Temple's inequality for a sextic potential in three dimensions

(a) A particle in three dimensions has H = −∇² + V with V = r⁶/2 + r⁴ + r² (ħ²/2m = 1). E₀ is its lowest energy. Enclose E₀ from the mean and variance of H in simple states, with a proved bound on the next level.
(b) As in (a), with V = r⁶/2 + 2r⁴ + r².

Bounds are rounded outwards (lower ones down, upper ones up), and energy variances are rounded up. Gaps and percentages come from the rounded numbers as printed.

(a) The ground state has no node, so work among radial states. Here ∇²ψ = ψ″ + 2ψ′/r, with weight r².

Let E₁ be the next level in this sector. The harmonic potential V₀ = 25r²/4 has levels eₙ = (5/2)(4n + 3). Since
  V − V₀ + 25/6 = r⁶/2 + r⁴ − 21r²/4 + 25/6 = (r² − 4/3)²(r²/2 + 7/3) + r²/12 + 1/54 ≥ 0
min–max gives E₁ ≥ 35/2 − 25/6 = 40/3.

If E₁ ≥ ρ, then (H − E₀)(H − ρ) ≥ 0, so a state of mean energy η < ρ and variance σ² gives Temple's bounds η − σ²/(ρ − η) ≤ E₀ ≤ η. Take ρ = 40/3.

For ψ = φ = e^(−5r²/4), (H − 15/2)ψ = (r⁶/2 + r⁴ − 21r²/4)φ. Averaging over the normalized φ², ⟨rⁿ⁺²⟩/⟨rⁿ⟩ = (n + 3)/5, so ⟨r²⟩ = 3/5, ⟨r⁴⟩ = 3/5, ⟨r⁶⟩ = 21/25, ⟨r⁸⟩ = 189/125, ⟨r¹⁰⟩ = 2079/625 and ⟨r¹²⟩ = 27027/3125. Then
  (ψ, (H − 15/2)ψ) = ⟨r⁶/2 + r⁴ − 21r²/4⟩ = 21/50 + 3/5 − 63/20 = −213/100
  ‖(H − 15/2)ψ‖² = ⟨r¹²/4 + r¹⁰ − 17r⁸/4 − 21r⁶/2 + 441r⁴/16⟩ = 27027/12500 + 2079/625 − 3213/500 − 441/50 + 1323/80 = 339003/50000
so η = 15/2 − 213/100 = 537/100 and σ² = 339003/50000 − (213/100)² < 2.25. Thus E₀ ≥ 537/100 − 2.25/(40/3 − 537/100) > 5.087.

So 5.087 ≤ E₀ ≤ 5.370, a gap of 5.4% of the zero-point energy. Numerically (uncertified) E₀ ≈ 5.2593. On the same scale the lower bound misses it by 3.3%, and the upper by 2.1%. By Eckart's inequality this state has a squared overlap of at least (ρ − η)/(ρ − E₀) ≥ (2389/300)/(40/3 − 5.087) ≥ 0.965 with the true one.

(b) The harmonic potential V₀ = 9r² has levels eₙ = 3(4n + 3). Since
  V − V₀ + 6 = r⁶/2 + 2r⁴ − 8r² + 6 = (r² − 4/3)²(r²/2 + 10/3) + 2/27 ≥ 0
min–max gives E₁ ≥ 21 − 6 = 15.

Take ρ = 15.

For ψ = φ = e^(−3r²/2), (H − 9)ψ = (r⁶/2 + 2r⁴ − 8r²)φ. Averaging over the normalized φ², ⟨rⁿ⁺²⟩/⟨rⁿ⟩ = (n + 3)/6, so ⟨r²⟩ = 1/2, ⟨r⁴⟩ = 5/12, ⟨r⁶⟩ = 35/72, ⟨r⁸⟩ = 35/48, ⟨r¹⁰⟩ = 385/288 and ⟨r¹²⟩ = 5005/1728. Then
  (ψ, (H − 9)ψ) = ⟨r⁶/2 + 2r⁴ − 8r²⟩ = 35/144 + 5/6 − 4 = −421/144
  ‖(H − 9)ψ‖² = ⟨r¹²/4 + 2r¹⁰ − 4r⁸ − 32r⁶ + 64r⁴⟩ = 5005/6912 + 385/144 − 35/12 − 140/9 + 80/3 = 80125/6912
so η = 9 − 421/144 = 875/144 and σ² = 80125/6912 − (421/144)² < 3.05. Thus E₀ ≥ 875/144 − 3.05/(15 − 875/144) > 5.73.

So 5.73 ≤ E₀ ≤ 6.08, a gap of 6.0% of the zero-point energy. Numerically (uncertified) E₀ ≈ 5.875. On the same scale the lower bound misses it by 2.5%, and the upper by 3.5%. By Eckart's inequality this state has a squared overlap of at least (ρ − η)/(ρ − E₀) ≥ (1285/144)/(15 − 5.73) ≥ 0.962 with the true one.